The critical coupling of a confined well in three dimensions

(a) A particle in three dimensions is kept in r < 1, with ∂ψ/∂n = −2ψ at r = 1. It has H = p² − λv, with ħ = 1 and v = r. Enclose the coupling λ₁ above which it has a negative level.
(b) As in (a), with v = r².
(c) As in (a), with v = r³.

Bounds are rounded outwards (lower ones down, upper ones up), and β is rounded up. Gaps and percentages come from the rounded numbers as printed.

(a) The lowest state f is radial. Here ∇²f = f″ + 2f′/r, with weight r². The wall sets f′(1) = −2f(1). Let G invert f ↦ −∇²f; here Grⁿ = ((n + 4)/2 − rⁿ⁺²)/((n + 2)(n + 3)). Then 1/λ₁ is the top eigenvalue of the positive Birman–Schwinger operator K = Gv. The trace of K is (Gv)(0) = 5/24, so λ₁ ≥ 24/5 = 4.8.

For f > 0 and g = Kf, −∇²g = vf, so Barta's inequality and the Rayleigh quotient of g give inf f/g ≤ λ₁ ≤ ∫vfg/∫vg². Integrals use ∫rⁿ = 1/(n + 3) with the weight.

With f = 1, vf = r and g = (1/24)h, where h = 5 − 2r³.
  (5 − 2r³)(f/g − 24/5) = 48r³/5 ≥ 0
  ∫vfh = 5/4 − 2/7 = 27/28
  ∫vh² = 25/4 − 20/7 + 2/5 = 531/140
So λ₁ ≥ 24/5 = 4.8 and λ₁ ≤ 24·(27/28)/(531/140) = 360/59 < 6.10170.

With f = 5 − 2r³, vf = 5r − 2r⁴ and g = (1/168)h, where h = 143 − 70r³ + 8r⁶.
  (11 − 2r³)(13 − 4r³)(f/g − 88/15) = 16/15 + 224r³/3 − 704r⁶/15 = r³(1 − r)(704/15 + 704r/15 + 704r²/15) + 416r³/15 + 16/15 ≥ 0
  ∫vfh = 715/4 − 636/7 + 18 − 16/13 = 38097/364
  ∫vh² = 20449/4 − 2860 + 3594/5 − 1120/13 + 4 = 751113/260
So λ₁ ≥ 88/15 > 5.86666 and λ₁ ≤ 168·(38097/364)/(751113/260) = 56440/9273 < 6.08649.

By the trace, K's other eigenvalues are at most 5/24 − 9273/56440 ≤ 0.045 = β. This f has ∫vf² = 25/4 − 20/7 + 2/5 = 531/140, and Temple's inequality for K gives λ₁ ≥ (∫vfg − β∫vf²)/(∫vg² − β∫vfg) = (12699/20384 − 0.045·(531/140))/(83457/815360 − 0.045·(12699/20384)) > 6.08585.

So 6.08585 ≤ λ₁ ≤ 6.08649, a gap of 0.011% of λ₁ itself. Numerically (uncertified) λ₁ ≈ 6.086242. On the same scale the lower bounds 4.80000, 4.80000, 5.86666 and 6.08585 miss it by 21%, 21%, 3.6% and 0.0064%, and the upper bounds 6.10170 and 6.08649 by 0.25% and 0.0041%.

(b) The trace of K is (Gv)(0) = 3/20, so λ₁ ≥ 20/3 > 6.666666.

With f = 1, vf = r² and g = (1/20)h, where h = 3 − r⁴.
  (3 − r⁴)(f/g − 20/3) = 20r⁴/3 ≥ 0
  ∫vfh = 3/5 − 1/9 = 22/45
  ∫vh² = 9/5 − 2/3 + 1/13 = 236/195
So λ₁ ≥ 20/3 > 6.666666 and λ₁ ≤ 20·(22/45)/(236/195) = 1430/177 < 8.079097.

With f = 3 − r⁴, vf = 3r² − r⁶ and g = (1/360)h, where h = 137 − 54r⁴ + 5r⁸.
  (137 − 54r⁴ + 5r⁸)(f/g − 63/8) = 9/8 + 261r⁴/4 − 315r⁸/8 = r⁴(1 − r²)(315/8 + 315r²/8) + 207r⁴/8 + 9/8 ≥ 0
  ∫vfh = 411/5 − 299/9 + 69/13 − 5/17 = 536944/9945
  ∫vh² = 18769/5 − 1644 + 4286/13 − 540/17 + 25/21 = 55898944/23205
So λ₁ ≥ 63/8 = 7.875 and λ₁ ≤ 360·(536944/9945)/(55898944/23205) < 8.068721.

By the trace, K's other eigenvalues are at most 3/20 − 873421/7047390 ≤ 0.027 = β. This f has ∫vf² = 9/5 − 2/3 + 1/13 = 236/195, and Temple's inequality for K gives λ₁ ≥ (∫vfg − β∫vf²)/(∫vg² − β∫vfg) = (67118/447525 − 0.027·(236/195))/(873421/46990125 − 0.027·(67118/447525)) > 8.068456.

So 8.068456 ≤ λ₁ ≤ 8.068721, a gap of 0.0033% of λ₁ itself. Numerically (uncertified) λ₁ ≈ 8.0686116. On the same scale the lower bounds 6.666666, 6.666666, 7.875000 and 8.068456 miss it by 17%, 17%, 2.4% and 0.0019%, and the upper bounds 8.079097 and 8.068721 by 0.13% and 0.0014%.

(c) The trace of K is (Gv)(0) = 7/60, so λ₁ ≥ 60/7 > 8.571428.

With f = 1, vf = r³ and g = (1/60)h, where h = 7 − 2r⁵.
  (7 − 2r⁵)(f/g − 60/7) = 120r⁵/7 ≥ 0
  ∫vfh = 7/6 − 2/11 = 65/66
  ∫vh² = 49/6 − 28/11 + 1/4 = 775/132
So λ₁ ≥ 60/7 > 8.571428 and λ₁ ≤ 60·(65/66)/(775/132) = 312/31 < 10.064517.

With f = 7 − 2r⁵, vf = 7r³ − 2r⁸ and g = (1/660)h, where h = 467 − 154r⁵ + 12r¹⁰.
  (467 − 154r⁵ + 12r¹⁰)(f/g − 989/100) = 137/100 + 10153r⁵/50 − 2967r¹⁰/25 = r⁵(1 − r)(2967/25 + 2967r/25 + 2967r²/25 + 2967r³/25 + 2967r⁴/25) + 4219r⁵/50 + 137/100 ≥ 0
  ∫vfh = 3269/6 − 2012/11 + 49/2 − 8/7 = 89000/231
  ∫vh² = 218089/6 − 13076 + 8731/4 − 176 + 72/13 = 3944375/156
So λ₁ ≥ 989/100 = 9.89 and λ₁ ≤ 660·(89000/231)/(3944375/156) < 10.056998.

By the trace, K's other eigenvalues are at most 7/60 − 44177/444288 ≤ 0.018 = β. This f has ∫vf² = 49/6 − 28/11 + 1/4 = 775/132, and Temple's inequality for K gives λ₁ ≥ (∫vfg − β∫vf²)/(∫vg² − β∫vfg) = (4450/7623 − 0.018·(775/132))/(157775/2718144 − 0.018·(4450/7623)) > 10.056868.

So 10.056868 ≤ λ₁ ≤ 10.056998, a gap of 0.0013% of λ₁ itself. Numerically (uncertified) λ₁ ≈ 10.0569424. On the same scale the lower bounds 8.571428, 8.571428, 9.890000 and 10.056868 miss it by 15%, 15%, 1.7% and 0.00074%, and the upper bounds 10.064517 and 10.056998 by 0.075% and 0.00055%.